Sharing the field among bonds: the XYZ model in a field on an infinite comb

Each site has a spin ½ with Pauli matrices X, Y, Z, and a string is a product of these. H is the sum of h over all shifts of the site numbers by multiples of 2. Enclose the ground-state energy per cell, e₀, for
  (a) h = −2X₁X₂ + Y₁Y₂ + 2Z₁Z₂ − 4X₁X₃ − Y₁Y₃ − 6Z₁ − 2Z₂
  (b) h = 2X₁X₂ − Z₁Z₂ − 2X₁X₃ + Y₁Y₃ − Z₁Z₃ − 3Z₁ − 6Z₂
  (c) h = −18X₁X₂ − 8Y₁Y₂ − 9X₁X₃ − 4Y₁Y₃ − 24Z₁ − 12Z₂
  (d) h = −2X₁X₂ + Y₁Y₂ + 2Z₁Z₂ − 9X₁X₃ − 3Y₁Y₃ − Z₁Z₃ − 10Z₁ − 2Z₂

Bounds are rounded outwards (lower ones down, upper ones up). Percentages come from the rounded numbers as printed.

(a) Giving each term its own lowest eigenvalue, e₀ ≥ −18. On one bond, ZZ = q = ±1 is conserved, so YY = −qXX and the second Z is q times the first. That leaves two anticommuting strings, so xXX + yYY + zZZ with fields −b and −b′ has the lowest level qz − √((x − qy)² + (b + qb′)²), listed below for q = 1 and then −1. Each site's field may be divided among its bonds so as to raise the total. Split h, up to shifts, into the left sides of
  −2X₁X₂ + Y₁Y₂ + 2Z₁Z₂ − 2Z₁ − 2Z₂ ≥ min(2 − √(3² + 4²), −2 − √(1² + 0²)) = −3
  −4X₁X₃ − Y₁Y₃ − 2Z₁ − 2Z₃ ≥ min(−√(3² + 4²), −√(5² + 0²)) = −5
So e₀ ≥ −8.

Both values of q tie on every bond, as these fields are tuned to make a product state exact. With ⟨Z⟩ = 1/2 and ⟨X⟩ = √3/2 on every site, ⟨h⟩ = −6·(3/4) + 2·(1/4) − 8·(1/2) = −8. The bounds meet, so e₀ = −8.

(b) Term by term, e₀ ≥ −16. Split h, up to shifts, into the left sides of
  2X₁X₂ − Z₁Z₂ + Z₁ − 6Z₂ ≥ min(−1 − √(2² + 5²), 1 − √(2² + 7²)) = −1 − √29
  −2X₁X₃ + Y₁Y₃ − Z₁Z₃ − 2Z₁ − 2Z₃ ≥ min(−1 − √(3² + 4²), 1 − √(1² + 0²)) = −6
So e₀ ≥ −7 − √29 ≥ −12.3852.

For an upper bound, take these blocks side by side (unnormalized, with Z = 1 on ↑), repeated every four sites:
  7|↑↑↑⟩ − |↑↓↓⟩ + |↓↓↑⟩ on sites 3, 5 and 6, with ⟨X₃⟩ = ⟨Y₃⟩ = ⟨X₅⟩ = ⟨Y₅⟩ = 0, ⟨Z₃⟩ = ⟨Z₆⟩ = ⟨Z₃Z₅⟩ = ⟨Z₅Z₆⟩ = 49/51, ⟨Z₅⟩ = 47/51, ⟨X₃X₅⟩ = 14/51, ⟨Y₃Y₅⟩ = ⟨X₅X₆⟩ = −14/51
  |↑⟩ on site 4, with ⟨X₄⟩ = 0, ⟨Z₄⟩ = 1
A term's mean is the product of its parts' means in the blocks. The terms of h and of its shift by 2 give e₀ ≤ [2·(−14/51) − 49/51 − (47/51)·(49/51) − 3·(47/51) − 6·(49/51) − 49/51 − 2·(14/51) − 14/51 − 49/51 − 3·(49/51) − 6]/2 ≤ −11.2760.

Hence −12.3852 ≤ e₀ ≤ −11.2760, a gap of 9.8% of the trial energy's depth below the spectrum's mean (at 0). A ring of 12 sites gives −11.608 (uncertified).

(c) Term by term, e₀ ≥ −75. Split h, up to shifts, into the left sides of
  −18X₁X₂ − 8Y₁Y₂ − 12Z₁ − 12Z₂ ≥ min(−√(10² + 24²), −√(26² + 0²)) = −26
  −9X₁X₃ − 4Y₁Y₃ − 6Z₁ − 6Z₃ ≥ min(−√(5² + 12²), −√(13² + 0²)) = −13
So e₀ ≥ −39.

With ⟨Z⟩ = 2/3 and ⟨X⟩ = √5/3 on every site, ⟨h⟩ = −27·(5/9) − 36·(2/3) = −39. The bounds meet, so e₀ = −39.

(d) Term by term, e₀ ≥ −30. Split h, up to shifts, into the left sides of
  −2X₁X₂ + Y₁Y₂ + 2Z₁Z₂ − 2Z₁ − 2Z₂ ≥ min(2 − √(3² + 4²), −2 − √(1² + 0²)) = −3
  −9X₁X₃ − 3Y₁Y₃ − Z₁Z₃ − 4Z₁ − 4Z₃ ≥ min(−1 − √(6² + 8²), 1 − √(12² + 0²)) = −11
So e₀ ≥ −14.

With ⟨Z⟩ = 1/2 and ⟨X⟩ = √3/2 on every site, ⟨h⟩ = −11·(3/4) + 1/4 − 12·(1/2) = −14. The bounds meet, so e₀ = −14.